Error bounds on the occupation of π₆ in 2,6-lutidine

2,6-Lutidine, C₇H₉N, has the SMILES Cc1cccc(C)n1, whose order numbers its heavy atoms. Its heavy atoms are held planar, with these (x, y, z) in Å and their images under x → −x and y → −y: C1 (0, −2.43, −1.02), C2 (0, −1.16, −0.20), C3 (0, −1.20, 1.20), C4 (0, 0, 1.90), N8 (0, 0, −0.88), H on C1 (−0.88, −3.04, −0.81), H on C1 (0, −2.18, −2.09). The other hydrogens lie on the outer bisectors, with C–H = 1.09 Å. π means odd in x. Ĥ is the Coulomb Hamiltonian of 8 of its 10 valence π electrons (50 electrons in all are frozen) in 8 orbitals: π₂² π₃² π₄² π₅² of Hartree–Fock (RHF) in 6-31G, and the lowest 4 of the 5 virtual π combinations closest to the STO-3G space. Its rounded integrals define a finite-basis problem, not the continuum one. Energies are in mEh, with totals counted from E(RHF) = −324.643 Eh. The Fock levels are π₂ −567 (42% on H), π₃ −499 (20% on H), π₄ −374, π₅ −328 (27% each on C3 and C5), π₆ 209 (34% on C4), π₇ 218 (26% each on C2 and C6), π₈ 431 (19% on C4) and π₉ 688 (49% on H). Percentages are uncertified weights of orbitals on atoms (all H together) and, below, of vectors in excitations i → a of the RHF determinant (only the largest are listed).

ψ is the lowest of 900 ¹A₁ states (in C₂v), and A is the occupation of π₆, the number of electrons in that orbital. Operators are projected on these states. Enclose ⟨A⟩ in ψ from the means E, a and standard deviations σ, Δ of Ĥ, A in trial states φ: configuration interaction truncated by excitation rank. A sharp floor under the second level may be used. Bounds are rounded outwards. Widths are taken from the printed bounds; other table entries, intermediate steps and diagnostics use unrounded values.

As an exception, ratios quoted in the text come from the printed numbers. Bounds on sin θ are rounded up, and the worst-case cos θ down.

The one-electron matrix of A has the rounded eigenvalues 0 (×7), 1. Filling the unrounded ones from either end with 4 pairs gives A₋ = 0 ≤ A ≤ A₊ = 2. The determinant is an eigenstate of A, with Δ = 0, and its σ² = 225² is 18% π₄ π₅ → π₆ π₇, 14% π₄² → π₆² and 11% π₅² → π₇². The second ¹A₁ level (65% π₅ → π₇), rounded down, is β = 304. A verified Cholesky factorization of Ĥ − β plus a rank-one term proves that only ψ lies below it (this step needs the whole matrix, and is not timed below).

Write ψ = φ cos θ + χ sin θ, with χ ⊥ φ. Any admixture of levels above β adds to the spread of φ's energy, so (Temple, Eckart) tan θ ≤ σ/(β − E), which for CISD is 70.97/(304 + 57.9): at worst, sin θ = 0.1925 and cos θ = 0.9812. If B ⪰ 0 has mean b in φ, Cauchy–Schwarz gives ⟨B⟩ ≥ ⟨ψ|B|φ⟩²/b ≥ (b cos θ − Δ sin θ)²/b for a positive bracket (Weinhold). Here a = 0.061 and Δ = 0.3034. For B = A the bracket is 0.061×0.9812 − 0.3034×0.1925 = 0.001, which adds next to nothing to A₋. For B = 2 − A the bracket is 1.939×0.9812 − 0.3034×0.1925 = 1.844, so ⟨A⟩ ≤ 2 − 1.844²/1.939 ≈ 0.25.

The same steps for each trial state, with the milliseconds taken to find it, give:
φ | dimension | ms | E | σ | a | Δ | sin θ ≤ | lower | upper
RHF | 1 | <0.1 | 0.0 | 225 | 0.000 | 0 | 0.596 | A₋ | 0.71
CISD | 81 | 0.3 | −57.9 | 71.0 | 0.061 | 0.303 | 0.193 | A₋ | 0.25
CISDT | 289 | 2 | −58.8 | 62.3 | 0.064 | 0.309 | 0.170 | A₋ | 0.23
CISDTQ | 611 | 14 | −61.3 | 8.45 | 0.072 | 0.326 | 0.0232 | 0.057 | 0.088
CISDTQ5 | 819 | 37 | −61.3 | 7.38 | 0.072 | 0.326 | 0.0202 | 0.058 | 0.086
CISDTQ56 | 891 | 49 | −61.3 | 0.366 | 0.0716 | 0.327 | 0.00101 | 0.0709 | 0.0723

The width at CISDTQ56 is 2.0% of 0.0716, the distance from RHF's 0 to the uncertified true 0.0716.

Diagonalization (uncertified) gives E₀ = −61.30 and ⟨A⟩ = 0.07164, and locates the slack. For some of the trial states, the table compares the bound on sin θ that an exact E₀ would allow with the true value, and then shows what the error χ is made of and how much it changes ⟨A⟩:
φ | E − E₀ | Eckart's √((E − E₀)/(β − E₀)) | true sin θ | χ | cosine of χ and (A − a)φ | linear term, sin 2θ ⟨χ, Aφ⟩ | ⟨A⟩ − a
CISD | 3.4 | 0.097 | 0.052 | 61% quadruples | 0.22 | 0.0070 | 0.010
CISDT | 2.5 | 0.083 | 0.042 | 91% quadruples | 0.19 | 0.0050 | 0.0076
CISDTQ | 0.025 | 0.0083 | 0.0030 | 74% 6-fold excitations | 0.045 | 8.8×10⁻⁵ | 0.00010
CISDTQ5 | 0.019 | 0.0073 | 0.0026 | 98% 6-fold excitations | 0.039 | 6.8×10⁻⁵ | 8.1×10⁻⁵
CISDTQ56 | 3.0×10⁻⁵ | 0.00029 | 8.3×10⁻⁵ | 81% 8-fold excitations | 0.0024 | 1.3×10⁻⁷ | 1.4×10⁻⁷

At CISDT, the bound on sin θ is 4.0 times the truth: it allows for an error only 365 above E₀, while the root-mean-square excitation is 1470. For CISDT, (A − a)φ is 94% doubles and χ mainly quadruples, and taking the two as parallel overstates the linear term 5.3-fold.

With CISDTQ56's sin θ ≤ 0.00101, other observables are bounded too:
observable | range | RHF | a | Δ | lower | upper
kinetic energy, ½Σp² over the 8 active electrons (in Eh) | [8.1, 18.2] | 8.5748 | 8.7291 | 0.916 | 8.7272 | 8.7310
dipole moment μ_z, Σqz over all charges q, about the centre of nuclear charge (in D) | [−33.8, 33.9] | 1.954 | 1.940 | 5.44 | 1.928 | 1.951